The hyperfine ground state of a manganese ion with 21 nuclei

A spin 2, S₁, has H = Σ A S₁·I (model values, MHz) with 1 × ⁵⁵Mn (I = 5/2, A = 24), 12 × ¹H (I = 1/2, A = 12), 4 × ¹⁴N (I = 1, A = 6) and 4 × ¹⁴N (I = 1, A = 5). Bound the lowest energy E₀.

Bounds are rounded outwards (lower ones down, upper ones up), term by term in the sums for δ. Errors come from the printed bounds.

E₀ is at least the sum of the minima of H's parts, and for spins a ≤ b a dot product lies between −a(b+1) and ab. Nucleus by nucleus, E₀ ≥ −24×2×(5/2 + 1) − 12×12×(1/2)×(2 + 1) − 4×6×1×(2 + 1) − 4×5×1×(2 + 1) = −516.

Call the groups' total spins S₂ to S₅. A star of bonds has no sign problem, so by Perron–Frobenius the ground state has each at its largest size, K = 5/2 for S₂, 12×1/2 = 6 for S₃, 4×1 = 4 for S₄ and 4×1 = 4 for S₅. Lieb–Mattis gives its total spin, S = |5/2 + 6 + 4 + 4 − 2| = 29/2. The collinear state gives E₀ ≤ −2×(24×5/2 + 12×6 + 6×4 + 5×4) = −352, and group by group E₀ ≥ −24×2×(5/2 + 1) − 12×2×(6 + 1) − 6×2×(4 + 1) − 5×2×(4 + 1) = −446.

Slice the couplings into nested layers, each with one coupling to a sum of spins S(…):
  12 S₁·S₂ ≥ −12×2×(5/2 + 1) = −84
  6 S₁·S(2,3) ≥ −6×2×(17/2 + 1) = −114
  S₁·S(2,3,4) ≥ −1×2×(25/2 + 1) = −27
  5 S₁·S(2,3,4,5) ≥ −5×2×(33/2 + 1) = −175
So E₀ ≥ −400.

Split S₁ into 4 spins 1/2, and minimize each alone. For spin 1/2 and A > 0 the ground state has every group up and the central spin down, mixed with single flip-flops. Its energy is −ΣAK/2 − δ, where the secular equation reads δ = Σ A²K/(2ΣAK + 2δ − A). Here 2ΣAK = 352 and A²K = 24²×5/2 = 1440, 12²×6 = 864, 6²×4 = 144, 5²×4 = 100. The right side falls with δ, so upper and lower bounds alternate, starting from half the largest A:
  δ ≤ 12 gives δ ≥ 1440/352 + 864/364 + 144/370 + 100/371 ≥ 4.09 + 2.373 + 0.389 + 0.269 = 7.121
  δ ≥ 7.121 gives δ ≤ 1440/342.242 + 864/354.242 + 144/360.242 + 100/361.242 ≤ 4.208 + 2.44 + 0.4 + 0.277 = 7.325
  δ ≤ 7.325 gives δ ≥ 1440/342.65 + 864/354.65 + 144/360.65 + 100/361.65 ≥ 4.2025 + 2.4362 + 0.3992 + 0.2765 = 7.3144
  δ ≥ 7.3144 gives δ ≤ 1440/342.6288 + 864/354.6288 + 144/360.6288 + 100/361.6288 ≤ 4.2028 + 2.4364 + 0.3994 + 0.2766 = 7.3152
So E₀ ≥ −4×(352/4 + 7.3152) = −381.2608.

From above, couple spins of sizes a and b to c (a ⊗ b → c), step by step. In a coupled state Sᵢ acts as gᵢS(X) (projection theorem), with g = 1 at first. Joining X to Y adds the energy G times the product S(X)·S(Y), where G = Σ A gᵢgⱼ over the bonds between them:
  Align S(2,3,4) to 25/2: g = 1/5 for spin 5/2, 8/25 for spin 4 and 12/25 for spin 6.
  S₁ with S(2,3,4), 2 ⊗ 25/2 → 21/2: product (120.75 − 6 − 168.75)/2 = −27, G = 24×(1/5) + 12×(12/25) + 6×(8/25) = 12.48, energy −336.96; g scales by (6 − 27)/120.75 = −4/23 and 27/23.
  S(1,2,3,4) with S₅, 21/2 ⊗ 4 → 29/2: product (224.75 − 120.75 − 20)/2 = 42, G = 5×(−4/23) = −20/23, energy −840/23.
So E₀ ≤ −336.96 − 840/23 < −373.48, with S = 29/2.

Diagonalizing 70 states certifies −380.27 ≤ E₀ ≤ −380.26 MHz. Measured from the upper end, and relative to the 28.26 that it gains below the collinear state, the errors are 480% for nuclei, 233% for groups, 70% for layers, 3.5% for δ and 24% for the coupled state. At total Sᶻ = 29/2, ⟨Sᶻ⟩ ≈ −1.829 for S₁, 2.411 for S₂, 5.937 for S₃, 3.989 for S₄ and 3.992 for S₅.